A biaxial molecular magnet of spin 12 in a tilted field: bounds from sums of squares

A giant spin has the anisotropy D S_z² + E′(S_x² − S_y²), with D = −1 and E′ = −0.3, so that z is its easy axis and y its hard one. The Zeeman field is (30, 0, 12). On the 25 states of S = 12, with [S_x, S_y] = iS_z,
H = −0.3 S_x² + 0.3 S_y² − S_z² − 30 S_x − 12 S_z.
Bound the lowest eigenvalue E.

Bounds are rounded outwards (lower ones down, upper ones up). Gaps and percentages come from the printed numbers, unless stated otherwise.

A coherent state along the unit vector n has ⟨S_x²⟩ = 138 n_x² + 6, so ⟨H⟩ = −41.4 n_x² + 41.4 n_y² − 138 n_z² − 360 n_x − 144 n_z − 6. At n = (√0.6636, 0, 0.58), E ≤ −456.67. At the unrounded minimum the curvatures of ⟨H⟩/S are 26.12 and 50.61, so harmonic fluctuations would lower its −456.678 by (√50.61 − √26.12)²/4, to −457.681 (uncertified). With m the projection on the unrounded best n, the states m = 11 and 10 lie 38.4 and 76.1 above m = 12, and |⟨12|H|10⟩| ≈ 8.85. Mixing m ≥ 10 gives E ≤ −457.694, m ≥ 8 gives E ≤ −457.736 and m ≥ 4 gives E ≤ −457.738.

Berezin–Lieb. H is an integral over coherent-state projectors, which resolve the identity, of a function found by S_x → 13 n_x and S_x² → 13·13.5 n_x² − 6.5. So E is at least that function's minimum on the sphere. The function is −52.65 n_x² + 52.65 n_y² − 175.5 n_z² − 390 n_x − 156 n_z + 6.5. Adding 301.86 (n² − 1) and completing squares, E ≥ 6.5 − 301.86 − 195²/249.21 − 78²/126.36 ≥ −496.10.

Real squares. Adding 1.8 times the Casimir S_x² + S_y² + S_z² = 156 gives H + 280.8 = 1.5 S_x² + 2.1 S_y² + 0.8 S_z² − 30 S_x − 12 S_z. Completing each square, E ≥ −280.8 − 15²/1.5 − 6²/0.8 ≥ −475.80. Equality would need the sharp values S_x = 10, S_y = 0 and S_z = 7.5, against ΔS_y ΔS_z ≥ |⟨S_x⟩|/2 = 5.

Complex squares are positive too, and bring in the commutators:
A = 1.484 S_x + 1.222 iS_y − 14.5405, A†A = 2.202256 S_x² + 1.493284 S_y² − 43.156204 S_x − 1.813448 S_z + 211.42614025,
B = 0.784 S_z − 0.919 iS_y − 5.389, B†B = 0.844561 S_y² + 0.614656 S_z² − 0.720496 S_x − 8.449952 S_z + 29.041321.
With 1.784 times the Casimir,
H + 278.304 = 1.484 S_x² + 2.084 S_y² + 0.784 S_z² − 30 S_x − 12 S_z = A†A/1.484 + B†B/0.784 + r S_y² − 14.5405²/1.484 − 5.389²/0.784,
where r = 2.084 − 1.222²/1.484 − 0.919²/0.784 ≈ 0.00050 > 0. So E ≥ −278.304 − 14.5405²/1.484 − 5.389²/0.784 ≥ −457.817.

Diagonalization gives E ≤ −457.73886, which is about 1.06 below the best coherent state's −456.678. Gaps are shares of that 1.06. The ground state's unrounded moments give ⟨A†A/1.484⟩ ≈ 0.043, ⟨B†B/0.784⟩ ≈ 0.033 and ⟨r S_y²⟩ ≈ 0.0021. The harmonic estimate is too high by 5.5%. The best sums of squares of polynomials of degree d in the spin give these bounds, beside the (uncertified) moments of their dual solutions. Each row has its own certificate, which isn't printed, so d = 1 can beat the rounded squares above.
d | operators | E ≥ | gap | ⟨S_x²⟩ | ⟨S_y²⟩ | ⟨S_z²⟩ | ⟨S_x⟩ | ⟨S_z⟩ | time
1 | 4 | −457.81487 | 7.2% | 98.83 | 4.18 | 53.00 | 9.80 | 6.87 | 20 ms
2 | 9 | −457.73887 | 0.00094% | 98.73 | 4.28 | 52.99 | 9.79 | 6.88 | 50 ms
exact | – | −457.73887 | – | 98.73 | 4.28 | 52.99 | 9.79 | 6.88 | –

For other spins, with the linear terms multiplied by S/12, the energy, that scale and each method's gap are below. The row S = 12 uses the figures above, and the others unrounded ones.
S | E ≤ | scale | Berezin–Lieb | real squares | d = 1 | d = 2
3 | −29.33 | 0.255 | 3946% | 1696% | 35% | ≤0.01%
6 | −115.39 | 0.526 | 3700% | 1689% | 15% | ≤0.01%
12 | −457.73 | 1.06 | 3619% | 1704% | 7.2% | 0.00094%
24 | −1823.28 | 2.12 | 3583% | 1714% | 3.5% | ≤0.01%
48 | −7277.85 | 4.25 | 3569% | 1722% | 1.7% | ≤0.01%